Temple's inequality by Wick ordering in two dimensions

(a) A particle in two dimensions has H = −∇² + V with V = x⁴/10 + x²y²/10 + y⁴/10 + x² (ħ²/2m = 1). E₀ is its lowest energy. Enclose E₀ from the mean and variance of H in a Gaussian.
(b) As in (a), with V = x⁴/10 + x²y²/10 + y⁴/10 + x² + y².

Bounds are rounded outwards (lower ones down, upper ones up), and energy variances are rounded up. Gaps and percentages come from the rounded numbers as printed.

(a) The ground state is unchanged by every reversal of coordinates that keeps V; let E₁ be the next such level. With V₀ = x² + 4y²/9,
  V − V₀ = (1/10)(x² + y²/2)² + (3/40)(y² − 80/27)² − 160/243
V₀'s first such excited state is the one that grows as y² times its Gaussian, at 1 + 2/3 + 4/3 + 4/3 = 13/3, so E₁ ≥ 13/3 − 160/243 > 18/5 = ρ. If E₁ ≥ ρ, then (H − E₀)(H − ρ) ≥ 0, so a state of mean energy η < ρ and variance σ² gives Temple's bounds η − σ²/(ρ − η) ≤ E₀ ≤ η.

If a Gaussian φ² gives x the variance α, the Wick powers :x²: = x² − α, :x³: = x³ − 3αx and :x⁴: = x⁴ − 6αx² + 3α² are orthogonal, with ⟨(:xⁿ:)²⟩ = n!αⁿ. Mixed powers are their products. In them, the constant term of Hφ/φ is η and the rest gives σ².

Take φ = e^(−x²/2 − y²/2), with variances (1/2, 1/2). Then
  Hφ/φ = x⁴/10 + x²y²/10 + y⁴/10 − y² + 2
    = (1/10):x⁴: + (1/10):x²y²: + (1/10):y⁴: + (7/20):x²: − (13/20):y²: + 67/40
  σ² = (1/10)²(3/2) + (1/10)²(1/4) + (1/10)²(3/2) + (7/20)²(1/2) + (13/20)²(1/2) ≤ 0.305
with 69% of that from :y²:. So η = 67/40 and E₀ ≥ 67/40 − 0.305/(18/5 − 67/40) = 4671/3080 > 1.516.

Take φ = e^(−9x²/16 − 3y²/8), with variances (4/9, 2/3). Then
  Hφ/φ = x⁴/10 + x²y²/10 + y⁴/10 − 17x²/64 − 9y²/16 + 15/8
    = (1/10):x⁴: + (1/10):x²y²: + (1/10):y⁴: + (13/192):x²: − (17/144):y²: + 77/48
  σ² = (1/10)²(2048/2187) + (1/10)²(256/729) + (1/10)²(128/27) + (13/192)²(32/81) + (17/144)²(8/9) ≤ 0.0745
with 64% of that from :y⁴:. So η = 77/48 and E₀ ≥ 77/48 − 0.0745/(18/5 − 77/48) > 1.566.

So 1.566 ≤ E₀ ≤ 1.605, a gap of 2.5% of the zero-point energy. Numerically (uncertified) E₀ ≈ 1.5907. On the same scale the lower bounds 1.516 and 1.566 miss it by 4.7% and 1.6%, and the upper bounds 1.675 and 1.605 by 5.3% and 0.90%.

(b) With V₀ = 25x²/16 + 25y²/16,
  V − V₀ = (1/10)(x² + y²/2 − 45/16)² + (3/40)(y² − 15/8)² − 135/128
V₀'s first such excited state is the one that grows as x² times its Gaussian, at 5/4 + 5/4 + 5/2 + 5/2 = 15/2, so E₁ ≥ 15/2 − 135/128 > 32/5 = ρ.

Take φ = e^(−7x²/12 − 7y²/12), with variances (3/7, 3/7). Then
  Hφ/φ = x⁴/10 + x²y²/10 + y⁴/10 − 13x²/36 − 13y²/36 + 7/3
    = (1/10):x⁴: + (1/10):x²y²: + (1/10):y⁴: − (11/180):x²: − (11/180):y²: + 226/105
  σ² = (1/10)²(1944/2401) + (1/10)²(324/2401) + (1/10)²(1944/2401) + (11/180)²(18/49) + (11/180)²(18/49) ≤ 0.0203
with 40% of that from :x⁴:. So η = 226/105 and E₀ ≥ 226/105 − 0.0203/(32/5 − 226/105) > 2.1476.

So 2.1476 ≤ E₀ ≤ 2.1524, a gap of 0.22% of the zero-point energy. Numerically (uncertified) E₀ ≈ 2.14999. On the same scale the lower bound misses it by 0.11%, and the upper by 0.11%.